Quantum bond vibrations in a C₂₆H₁₆ skeleton with six six-membered rings

In a Su–Schrieffer–Heeger model without Coulomb terms, 26 π electrons in all, each of spin ½, move on 26 carbon atoms, bonded along 1–2–3–4–5–6–7–8–9–10–11–12–13–14–15–16–17–18–1, 3–16, 6–15, 7–12, 8–22–23–24–25–26–21–22, 9–19–20–21. The one-electron matrix h has −t on each of the 31 bonds, and each t is the coordinate of its own untruncated oscillator, with the potential (t − 1)²/κ and the quantum ω. In units of an unstrained bond's hopping, κ = 0.6 and ω = 0.05. Enclose the ground energy E, counted from the free oscillators' zero-point energy.

Bounds are rounded outwards (lower ones down, upper ones up), and both terms of a bond's energy are rounded so as to lower it. The tables' gaps come from the printed numbers.

At t = 1, det(x + h) = x²⁶ − 31x²⁴ + 419x²² − 3263x²⁰ + 16304x¹⁸ − 55082x¹⁶ + 129126x¹⁴ − 212002x¹² + 242821x¹⁰ − 190720x⁸ + 99305x⁶ − 32273x⁴ + 5835x² − 441. The occupied Hückel levels are −2.572, −2.355, −2.082, −1.789, −1.583, −1.471, −1.361, −1.234, −1.101, −0.916, −0.746, −0.630, −0.502, which before rounding give −36.685. A Lewis structure that doubles 1–18, 2–3, 4–5, 6–15, 7–12, 8–9, 10–11, 13–14, 16–17, 19–20, 21–26, 22–23, 24–25, at t = 1.6, gives E ≤ −13·2.6 = −33.8.

At any geometry the electrons' energy is at least −tr|X|, with X = h − μ, and tr|X| ≤ tr(A + XA⁻¹X)/2 for every matrix A > 0. That is quadratic in the t's, so H lies above a set of softened harmonic oscillators. For μ = 0 and a diagonal A, each atom adds −A/2. A bond gains −ct², with c the mean of 1/A on its two atoms, and its ground energy is −c/(1 − κc) + (ω/2)(√(1 − κc) − 1).
A = 2.1, as in McClelland's bound, gives E ≥ −26·1.05 − 31(0.6667 + 0.0039) = −48.0886. Better, take A = 2 on the 16 atoms with two bonds and 2.4 on the ten atoms with three bonds:
ten bonds of type 2–2: c = 1/2, 1 − κc = 7/10, energy −0.7143 − 0.0041
twelve bonds of type 2–3: c = 11/24, 1 − κc = 29/40, energy −0.6322 − 0.0038
nine bonds of type 3–3: c = 5/12, 1 − κc = 3/4, energy −0.5556 − 0.0034
So E ≥ −(16·2 + 10·2.4)/2 − 10·0.7184 − 12·0.636 − 9·0.559 = −47.847.

From above, relaxing the bonds to t = 1 + κp, with p the bond order, moves the levels to −3.43, −3.16, −2.83, −2.45, −2.18, −2.01, −1.85, −1.66, −1.49, −1.27, −1.06, −0.90, −0.75, at an elastic cost of 6.702. From the unrounded levels, that determinant gives E ≤ −43.364, and mixing in states with one phonon and one electron–hole pair gives E ≤ −43.408 (70 ms). The unrounded levels' HOMO–LUMO gap goes from 1.004 to 1.501. The tables give upper minus lower bound relative to the upper bound's gain over Hückel, here 6.723. The choice A = |X|, with μ at the Fermi level, makes the inequality exact at one geometry. At the relaxed one its diagonal is 1.86, 1.80, 2.14, 1.79, 1.81, 2.09, 2.06, 2.06, 2.12, 1.80, 1.80, 2.13, 1.79, 1.81, 2.08, 2.10, 1.81, 1.85, 1.80, 1.80, 2.13, 2.11, 1.81, 1.85, 1.86, 1.80. The first two rows are worked above, and each later bound is a separate certificate with a full matrix A.
A | E ≥ | gap
a number | −48.0886 | 70%
by number of bonds | −47.847 | 66%
|X| with every t ≈ 1.35 | −43.624 | 3.2%
|X| at the relaxed geometry | −43.531 | 1.8%
optimized (20 ms) | −43.530 | 1.8%

At the relaxed geometry the comparison potential touches the true one and is convex, so for classical nuclei that geometry is the global minimum (to 10⁻⁶ in energy). The optimized A leaves frequencies of 0.71 to 0.87 times ω. Against the determinant it loses 0.166, 0.40% of that in the potential's minimum and 99.60% in zero-point energy, while the phonon admixture gains 0.044. Uncertified:
bonds | Hückel p | relaxed t | mean t in the lower bound
1–2, 25–26 | 0.71 | 1.44 | 1.43
1–18, 24–25 | 0.62 | 1.36 | 1.36
2–3, 21–26 | 0.57 | 1.34 | 1.34
3–4, 20–21 | 0.52 | 1.29 | 1.29
3–16 | 0.54 | 1.34 | 1.33
4–5, 19–20 | 0.76 | 1.47 | 1.47
5–6 | 0.53 | 1.30 | 1.30
6–7 | 0.50 | 1.29 | 1.29
6–15, 8–9 | 0.56 | 1.36 | 1.35
7–8 | 0.51 | 1.30 | 1.30
7–12 | 0.55 | 1.35 | 1.34
8–22 | 0.48 | 1.28 | 1.28
9–10, 11–12, 12–13 | 0.53 | 1.31 | 1.31
9–19 | 0.52 | 1.30 | 1.30
10–11 | 0.75 | 1.46 | 1.46
13–14 | 0.74 | 1.46 | 1.46
14–15 | 0.55 | 1.32 | 1.32
15–16 | 0.47 | 1.27 | 1.27
16–17 | 0.58 | 1.35 | 1.34
17–18, 23–24 | 0.71 | 1.43 | 1.43
21–22 | 0.53 | 1.34 | 1.33
22–23 | 0.58 | 1.34 | 1.34

one change | range of relaxed t | E ≥, relaxed A | E ≥, optimized A | E ≤ | gap
ω = 0.03 | as above | −43.465 | −43.464 | −43.391 | 1.1%
ω = 0.3 | as above | −44.358 | −44.336 | −43.596 | 11%
ω = 0.5 | as above | −45.020 | −44.960 | −43.719 | 18%
ω = 1 | as above | −46.675 | −46.456 | −43.962 | 34%
κ = 0.1 | 1.05 to 1.08 | −37.828 | −37.828 | −37.804 | 2.1%
κ = 0.2 | 1.09 to 1.15 | −38.970 | −38.970 | −38.924 | 2.1%
κ = 0.3 | 1.14 to 1.23 | −40.111 | −40.111 | −40.045 | 2.0%
κ = 1.2 | 1.53 to 1.98 | −50.373 | −50.371 | −50.158 | 1.6%
κ = 1.5 | 1.64 to 2.24 | −53.801 | −53.799 | −53.548 | 1.5%